Moment hierarchy for a Kitaev–Heisenberg–Γ-type model on the hyperoctagon lattice, K = (−1, −1), J = 0.5, Γ = 0.5

Spins 1/2 with Pauli matrices σ = (X, Y, Z) sit on the infinite hyperoctagon lattice (the cubic three-coordinated net (10,3)-a). Its 3D cell has eight sites (A1 to A8), and A6(−1,0,0) is A6 shifted by (−1,0,0) cells. Each cell's twelve bonds form two symmetry classes:
class 1, K₁ = −1: x-bonds A1–A4, A2–A8, A3–A6(−1,0,0), A5–A7; y-bonds A1–A3, A2–A5, A4–A6, A7–A8(1,0,0) (making chains)
class 2, K₂ = −1: z-bonds A1–A2, A3–A8(0,−1,0), A4–A5(0,0,1), A6–A7(0,−1,1) (making dimers)
H = Σ K σᵞᵢσᵞⱼ + J Σ σᵢ·σⱼ + Γ Σ (σᵅᵢσᵝⱼ + σᵝᵢσᵅⱼ) counts each bond once, with J = 0.5 and Γ = 0.5. Here γ is the bond's own axis, and α and β are the other two. Bound the ground-state energy per site, e.

Bounds and proved ranges are rounded outwards (lower ends down, upper ends up). Gaps and percentages come from the printed numbers.

Let k₁, k₂ be the means of ⟨σᵞσᵞ⟩ over each class, c₁, c₂ those of ⟨σ·σ⟩ over each class and g₁, g₂ those of ⟨σᵅσᵝ + σᵝσᵅ⟩ over each class. Then e = −k₁ − 0.5 k₂ + 0.5 c₁ + 0.25 c₂ + 0.5 g₁ + 0.25 g₂. A symmetry that permutes the bonds' axes permutes X, Y and Z with them, by a rotation that includes time reversal if the permutation is odd. One bond is diagonal in Bell states, with levels −0.5, 1.5, −1.5, 0.5. Term by term, e ≥ −(3/2) × 1.5 = −2.2500.

Any state bounds e from above. These repeat a unit along the given cell vectors, perhaps with commuting or disjoint gates on top, so that interval arithmetic can evaluate them on the infinite lattice.
optimized unit | repeated by | e ≤
16 unentangled spins | (1,1,0) (1,0,1) (0,1,1) | −0.8583
16 spins with 24 commuting gates exp(−iθSᶻSᶻ), one a bond, in local axes | (1,1,0) (1,0,1) (0,1,1) | −1.0271
one 16-site cluster | (1,0,1) (1,0,−1) (0,1,0) | −1.0205
one 16-site cluster joined by four 4-site gates | (1,0,1) (1,0,−1) (0,1,0) | −1.0752

The matrix ⟨P†Q⟩ over any list of operators is positive semidefinite in every state. A ground state averaged over symmetries keeps its energy, so entries can be equated under translations and 16 point operations, and many vanish or coincide by spin symmetries and time reversal. Optimizing over the remaining entries, or moments, is a semidefinite program, whose dual certificate is verified in interval arithmetic. The list is centred on A1, with 1 included, and reach is the sum of an operator's sites' distances from the centre, in bonds. For example, with A1, A4, A3, A2 as sites 0 to 3, the matrix's real part includes
P \ Q | X₀ | X₁ | X₂ | iZ₀Y₃ | iZ₀Z₁
X₀ | 1 | k₁ | ⟨X₀X₂⟩ | ⟨Y₀Y₃⟩ | (1/2)g₁
X₁ | k₁ | 1 | ⟨X₁X₂⟩ | 0 | (1/2)g₁
X₂ | ⟨X₀X₂⟩ | ⟨X₁X₂⟩ | 1 | 0 | 0
iZ₀Y₃ | ⟨Y₀Y₃⟩ | 0 | 0 | 1 | ⟨Z₁Y₃⟩
iZ₀Z₁ | (1/2)g₁ | (1/2)g₁ | 0 | ⟨Z₁Y₃⟩ | 1

rung | operators added (how many) | moments | e ≥ | relative gap to −1.0752 | seconds
1 | X, Y, Z to reach 1 (12); H's own bond strings to reach 1 (15) | 25 | −1.3395 | 25% | <0.1
2 | X, Y, Z to reach 2 (30) | 115 | −1.3316 | 24% | <0.1
3 | other Pauli strings on bonds to reach 3 (36) | 391 | −1.2530 | 17% | 0.1
4 | products of spins two steps apart to reach 2 (81) | 1301 | −1.2378 | 15% | 0.7
5 | three-spin products to reach 2 (81) | 1301 | −1.2298 | 14% | 2
6 | X, Y, Z to reach 3 (66); H's own bond strings to reach 3 (45); three-spin products to reach 3 (243) | 5005 | −1.1912 | 11% | 31
Three-spin products live on connected triples.

Starting from rung 5's −1.2298, each group of operators is either dropped or extended by one shell, and the extensions' gains were used to choose rung 6:
operators | e ≥ if dropped | next reach (how many) | moments | e ≥ if extended
X, Y, Z | −1.2428 | 3 (66) | 2531 | −1.2063
H's own bond strings | −1.2324 | 3 (45) | 2371 | −1.2153
other Pauli strings on bonds | −1.2448 | 5 (84) | 3165 | −1.2172
products of spins two steps apart | −1.2434 | not run | – | –
three-spin products | −1.2378 | 3 (243) | 2371 | −1.1979
Dropping other Pauli strings on bonds costs most, 0.015 or 9.7% of that rung's gap. Of the extensions that were run, that of three-spin products gains most, 0.0319 or 21% of that rung's gap.

Rung 6 raises the −2.2500 found by hand to −1.1912, with a separate certificate that isn't printed. So −1.1912 ≤ e ≤ −1.0752, which is 0.2169 to 0.3329 below the unentangled state's −0.8583. Diagonalizing 16 sites with periods (1,1,0) (1,0,1) (0,1,1) gives an uncertified −1.1039. Minimizing and maximizing a mean under rung 5 and e ≤ −1.0752 bounds it too.
symmetry-averaged mean | rung 6, uncertified | best trial state | proved range
k₁ | 0.487 | 0.377 | 0.050 to 0.651
k₂ | 0.497 | 0.494 | −0.262 to 0.904
c₁ | 0.341 | 0.142 | not run
c₂ | 0.362 | 0.385 | not run
g₁ | −0.951 | −0.808 | not run
g₂ | −0.964 | −0.857 | −1.744 to 0.213

At other values of Γ, rung 5 and a state with commuting gates, its repeating unit and angles chosen afresh for each row, give these bounds, beside some of the rung's uncertified means:
Γ | e ≥ | e ≤ | relative gap | g₁ | g₂
−0.1 | −0.7744 | −0.7604 | 1.8% | 0.36 | 0.36
0.1 | −0.7706 | −0.7594 | 1.5% | −0.28 | −0.28
0.3 | −0.9413 | −0.8245 | 14% | −0.82 | −0.82
0.7 | −1.5381 | −1.2457 | 23% | −1.04 | −1.04
0.9 | −1.8518 | −1.4973 | 24% | −1.05 | −1.05
1.3 | −2.4863 | −1.9997 | 24% | −1.06 | −1.06